Uncertainty principles compared for an octic potential in three dimensions

(a) A particle in three dimensions has H = −∇² + V with V = r⁸/2 + r⁶/2 + r⁴ (ħ²/2m = 1). E₀ is its lowest energy. Find which inequalities for the kinetic energy T bound E₀, and how well.
(b) E₀ is its lowest energy with angular momentum ℓ = 2. The rest is as in (a).
(c) E₀ is its lowest energy with angular momentum ℓ = 3. The rest is as in (a).

Bounds are rounded outwards (lower ones down, upper ones up). Gaps and percentages come from the rounded numbers as printed.

(a) The ground state has no node, so work among radial states. Here ∇²ψ = ψ″ + 2ψ′/r, with weight r².

The radial field r^q has divergence (q + 2)r^(q − 1), so Cauchy–Schwarz gives 4T⟨r^(2q)⟩ ≥ (q + 2)²⟨r^(q − 1)⟩². The power means ⟨r^k⟩^(1/k) grow with k.

Hardy, q = −1. T ≥ (1/4)⟨1/r²⟩, so H ≥ U = r⁸/2 + r⁶/2 + r⁴ + 1/(4r²), and
  r²(U − 3/4) = r¹⁰/2 + r⁸/2 + r⁶ − 3r²/4 + 1/4 = r²(r² − 1/2)²(r⁴/2 + r² + 15/8) + (13/8)(r² − 3/8)² + 11/512 ≥ 0
gives E₀ ≥ 3/4 = 0.75.

Coulomb, q = 0. With s = 1/⟨1/r⟩, T ≥ 1/s², while ⟨r⁸⟩ ≥ s⁸, ⟨r⁶⟩ ≥ s⁶ and ⟨r⁴⟩ ≥ s⁴. So ⟨H⟩ ≥ F = s⁸/2 + s⁶/2 + s⁴ + 1/s², and
  s²(F − 13/6) = s¹⁰/2 + s⁸/2 + s⁶ − 13s²/6 + 1 = (s² − 2/3)²(s⁶/2 + 7s⁴/6 + 7s²/3 + 311/192) + (1681/1728)(s² − 22/41)² ≥ 0
gives E₀ ≥ 13/6 > 2.16.

Heisenberg, q = 1. With s = √⟨r²⟩, T ≥ 9/(4s²), while ⟨r⁸⟩ ≥ s⁸, ⟨r⁶⟩ ≥ s⁶ and ⟨r⁴⟩ ≥ s⁴. So ⟨H⟩ ≥ F = s⁸/2 + s⁶/2 + s⁴ + 9/(4s²), and
  s²(F − 31/8) = s¹⁰/2 + s⁸/2 + s⁶ − 31s²/8 + 9/4 = (s² − 4/5)²(s⁶/2 + 13s⁴/10 + 175s²/64 + 225/64) + 41s⁶/1600 + 219s⁴/8000 ≥ 0
gives E₀ ≥ 31/8 > 3.87.

Upper bound. The mean energy of any trial state is at least E₀. The state ψ = e^(−ar²/2) has ⟨rⁿ⁺²⟩/⟨rⁿ⟩ = (n + 3)/(2a), and kinetic energy 3a/2. So ⟨H⟩ = 3a/2 + 945/(32a⁴) + 105/(16a³) + 15/(4a²), which has a minimum near a = 2.73, and a = 3 gives E₀ ≤ 9/2 + 35/96 + 35/144 + 5/12 = 1591/288 < 5.53.

A more flexible state does better. Take ψ = (1 + 5r²/4)φ with φ = e^(−15r²/8), so that ψ′/φ = −75r³/16 − 5r/4. Averaging over the normalized φ², ⟨rⁿ⁺²⟩/⟨rⁿ⟩ = 2(n + 3)/15, so ⟨r²⟩ = 2/5, ⟨r⁴⟩ = 4/15, ⟨r⁶⟩ = 56/225, ⟨r⁸⟩ = 112/375, ⟨r¹⁰⟩ = 2464/5625 and ⟨r¹²⟩ = 64064/84375. Then
  norm = ⟨25r⁴/16 + 5r²/2 + 1⟩ = 5/12 + 1 + 1 = 29/12
  kinetic = ⟨5625r⁶/256 + 375r⁴/32 + 25r²/16⟩ = 175/32 + 25/8 + 5/8 = 295/32
  potential = ⟨25r¹²/32 + 65r¹⁰/32 + 53r⁸/16 + 3r⁶ + r⁴⟩ = 2002/3375 + 1001/1125 + 371/375 + 56/75 + 4/15 = 11764/3375
and E₀ ≤ (295/32 + 11764/3375)/(29/12) < 5.26.

So 3.87 ≤ E₀ ≤ 5.26, a gap of 27% of the zero-point energy. Numerically (uncertified) E₀ ≈ 5.193. On the same scale the lower bounds 0.75, 2.16 and 3.87 miss it by 86%, 58% and 25%, and the upper bounds 5.53 and 5.26 by 6.5% and 1.3%.

(b) Writing ψ = r²Yf(r), with Y a spherical harmonic, makes f a radial function in 7 dimensions, with ∇²f = f″ + 6f′/r and weight r⁶.

The radial field r^q has divergence (q + 6)r^(q − 1), so Cauchy–Schwarz gives 4T⟨r^(2q)⟩ ≥ (q + 6)²⟨r^(q − 1)⟩².

Hardy, q = −1. T ≥ (25/4)⟨1/r²⟩, so H ≥ U = r⁸/2 + r⁶/2 + r⁴ + 25/(4r²), and
  r²(U − 41/5) = r¹⁰/2 + r⁸/2 + r⁶ − 41r²/5 + 25/4 = (r² − 1)²(r⁶/2 + 3r⁴/2 + 7r²/2 + 61/20) + (49/20)(r² − 8/7)² ≥ 0
gives E₀ ≥ 41/5 = 8.2.

Coulomb, q = 0. With s = 1/⟨1/r⟩, T ≥ 9/s², while ⟨r⁸⟩ ≥ s⁸, ⟨r⁶⟩ ≥ s⁶ and ⟨r⁴⟩ ≥ s⁴. So ⟨H⟩ ≥ F = s⁸/2 + s⁶/2 + s⁴ + 9/s², and
  s²(F − 32/3) = s¹⁰/2 + s⁸/2 + s⁶ − 32s²/3 + 9 = (s² − 6/5)²(s⁶/2 + 17s⁴/10 + 109s²/25 + 2/125) + 8(s² − 317/300)² + 2509/56250 ≥ 0
gives E₀ ≥ 32/3 > 10.66.

Heisenberg, q = 1. With s = √⟨r²⟩, T ≥ 49/(4s²), while ⟨r⁸⟩ ≥ s⁸, ⟨r⁶⟩ ≥ s⁶ and ⟨r⁴⟩ ≥ s⁴. So ⟨H⟩ ≥ F = s⁸/2 + s⁶/2 + s⁴ + 49/(4s²), and
  s²(F − 338/25) = s¹⁰/2 + s⁸/2 + s⁶ − 338s²/25 + 49/4 = (s² − 6/5)²(s⁶/2 + 17s⁴/10 + 109s²/25 + 502/125) + 4(s² − 127/100)² + 48/3125 ≥ 0
gives E₀ ≥ 338/25 = 13.52.

Upper bound. The state f = e^(−ar²/2) has ⟨rⁿ⁺²⟩/⟨rⁿ⟩ = (n + 7)/(2a), and kinetic energy 7a/2. So ⟨H⟩ = 7a/2 + 9009/(32a⁴) + 693/(16a³) + 63/(4a²), which has a minimum near a = 3.55, and a = 7/2 gives E₀ ≤ 49/4 + 1287/686 + 99/98 + 9/7 = 22531/1372 < 16.43.

A more flexible state does better. Take f = (1 + 2r²)φ with φ = e^(−9r²/4), so that f′/φ = −9r³ − r/2. Averaging over the normalized φ², ⟨rⁿ⁺²⟩/⟨rⁿ⟩ = (n + 7)/9, so ⟨r²⟩ = 7/9, ⟨r⁴⟩ = 7/9, ⟨r⁶⟩ = 77/81, ⟨r⁸⟩ = 1001/729, ⟨r¹⁰⟩ = 5005/2187 and ⟨r¹²⟩ = 85085/19683. Then
  norm = ⟨4r⁴ + 4r² + 1⟩ = 28/9 + 28/9 + 1 = 65/9
  kinetic = ⟨81r⁶ + 9r⁴ + r²/4⟩ = 77 + 7 + 7/36 = 3031/36
  potential = ⟨2r¹² + 4r¹⁰ + 13r⁸/2 + 9r⁶/2 + r⁴⟩ = 170170/19683 + 20020/2187 + 13013/1458 + 77/18 + 7/9 = 625534/19683
and E₀ ≤ (3031/36 + 625534/19683)/(65/9) < 16.06.

So 13.52 ≤ E₀ ≤ 16.06, a gap of 16% of the height above the bottom of the well. Numerically (uncertified) E₀ ≈ 15.893. On the same scale the lower bounds 8.20, 10.66 and 13.52 miss it by 48%, 33% and 15%, and the upper bounds 16.43 and 16.06 by 3.4% and 1.1%.

(c) Writing ψ = r³Yf(r), with Y a spherical harmonic, makes f a radial function in 9 dimensions, with ∇²f = f″ + 8f′/r and weight r⁸.

The radial field r^q has divergence (q + 8)r^(q − 1), so Cauchy–Schwarz gives 4T⟨r^(2q)⟩ ≥ (q + 8)²⟨r^(q − 1)⟩².

Hardy, q = −1. T ≥ (49/4)⟨1/r²⟩, so H ≥ U = r⁸/2 + r⁶/2 + r⁴ + 49/(4r²), and
  r²(U − 338/25) = r¹⁰/2 + r⁸/2 + r⁶ − 338r²/25 + 49/4 = (r² − 6/5)²(r⁶/2 + 17r⁴/10 + 109r²/25 + 502/125) + 4(r² − 127/100)² + 48/3125 ≥ 0
gives E₀ ≥ 338/25 = 13.52.

Coulomb, q = 0. With s = 1/⟨1/r⟩, T ≥ 16/s², while ⟨r⁸⟩ ≥ s⁸, ⟨r⁶⟩ ≥ s⁶ and ⟨r⁴⟩ ≥ s⁴. So ⟨H⟩ ≥ F = s⁸/2 + s⁶/2 + s⁴ + 16/s², and
  s²(F − 82/5) = s¹⁰/2 + s⁸/2 + s⁶ − 82s²/5 + 16 = (s² − 4/3)²(s⁶/2 + 11s⁴/6 + 5s² + 273/40) + (3509/1080)(s² − 12/11)² ≥ 0
gives E₀ ≥ 82/5 = 16.4.

Heisenberg, q = 1. With s = √⟨r²⟩, T ≥ 81/(4s²), while ⟨r⁸⟩ ≥ s⁸, ⟨r⁶⟩ ≥ s⁶ and ⟨r⁴⟩ ≥ s⁴. So ⟨H⟩ ≥ F = s⁸/2 + s⁶/2 + s⁴ + 81/(4s²), and
  s²(F − 59/3) = s¹⁰/2 + s⁸/2 + s⁶ − 59s²/3 + 81/4 = s²(s² − 4/3)²(s⁴/2 + 11s²/6 + 5) + (272/27)(s² − 771/544)² + 47/3264 ≥ 0
gives E₀ ≥ 59/3 > 19.66.

Upper bound. The state f = e^(−ar²/2) has ⟨rⁿ⁺²⟩/⟨rⁿ⟩ = (n + 9)/(2a), and kinetic energy 9a/2. So ⟨H⟩ = 9a/2 + 19305/(32a⁴) + 1287/(16a³) + 99/(4a²), which has a minimum near a = 3.91, and a = 15/4 gives E₀ ≤ 135/8 + 1144/375 + 572/375 + 44/25 = 23211/1000 < 23.22.

So 19.66 ≤ E₀ ≤ 23.22, a gap of 16% of the height above the bottom of the well. Numerically (uncertified) E₀ ≈ 22.503. On the same scale the lower bounds 13.52, 16.40 and 19.66 miss it by 40%, 27% and 13%, and the upper by 3.2%.